Casimir inequalities for the spin-½ Heisenberg ladder with staggered dimerization

Each cell n ∈ ℤ has spins aₙ and bₙ of length ½ (ħ = 1), and

H = Σₙ [2 bₙ·aₙ₊₁ + aₙ·bₙ₊₁ + 4 aₙ·bₙ].

Bound the ground-state energy per cell, e, in exact rationals by adding angular momenta.

Bounds and percentage ranges are rounded outwards (lower ends down, upper ends up). The gap and percentages come from the printed bounds.

Averaged over n, let x = ⟨bₙ·aₙ₊₁⟩, y = ⟨aₙ·bₙ₊₁⟩ and z = ⟨aₙ·bₙ⟩, so that e = 2x + y + 4z. A block here is two groups of spins, with one coupling inside each and one between them. The pairs in a group of total length A add up to [A(A + 1) − Σs(s + 1)]/2, and groups of lengths A ≥ B have a scalar product in [−B(A + 1), AB]. A block's lowest level is a linear inequality on the means, and a linear program combines these.

Single bonds give x ≥ −3/4, y ≥ −3/4 and z ≥ −3/4, so e ≥ −3/2 − 3/4 − 3 = −21/4 = −5.25.

Blocks of three spins:
- b₁·(a₁ + a₂) ≥ −½×(1 + 1), so x + z ≥ −1 (the last optimum had −3/2).
- a₁·(b₁ + b₂) ≥ −½×(1 + 1), so y + z ≥ −1 (was −3/2).
Then e = 2(x + z) + (y + z) + z ≥ −2 − 1 − 3/4 = −15/4 = −3.75. An optimal point is x = −1/4, y = −1/4, z = −3/4. Such blocks of four, five or six gain nothing in x, y and z alone.

All two-group blocks of up to six among seven consecutive spins (ordered a₁, b₁, a₂, …), with 9 unknowns, stay at −15/4.

From above, take products of blocks in which two groups at full length are coupled to their least total spin. The projection theorem gives the moments, and a bond between blocks has their product. Periods of 1, 2, 3 and 4 cells were searched.
- Single spins, repeated every cell: point a₁ up and b₁ down. Then x = −1/4, y = −1/4 and z = −1/4, so e ≤ −7/4 = −1.75.
- Pairs, repeated every cell: couple a₁ with b₁ to a singlet, so that ⟨a₁·b₁⟩ = −3/4. Then x = 0, y = 0 and z = −3/4, so e ≤ −3.
- Up to five spins: nothing lower was found.

Numerically, weighted clusters of 13 spins certify e ≥ −3.24512 (3 s for the best cluster tried), and a matrix-product state of bond dimension 32 certifies e ≤ −3.24448 (0.7 s). The gap between the rational bounds −15/4 and −3 is 0.750, about 23% of |e| ≈ 3.24448. By the numerical bounds, the rational lower bound's own error is 67 to 68% of that gap.

The matrix-product state has x = −0.1732, y = −0.1647 and z = −0.6833 (uncertified). Its excess over −15/4 is the sum of each inequality's slack times its multiplier:

inequality | slack | multiplier | product
x + z ≥ −1 | 0.1435 | 2 | 0.2870
y + z ≥ −1 | 0.1520 | 1 | 0.1520
z ≥ −3/4 | 0.0667 | 1 | 0.0667

These products, from the rounded means, add up to 0.5057.

With coupling J on the z bonds, e = 2x + y + Jz. Other blocks then matter too:
- b₂·(a₁ + a₃) ≥ −½×(1 + 1), so x + y ≥ −1.
- b₂·(a₁ + a₂ + a₃) ≥ −½×(3/2 + 1), so x + y + z ≥ −5/4.

J | optimal x, y, z | e ≥
0 to 2 | −3/4, −1/4, −1/4 | −7/4 − (1/4)J
2 to 8 | −1/4, −1/4, −3/4 | −3/4 − (3/4)J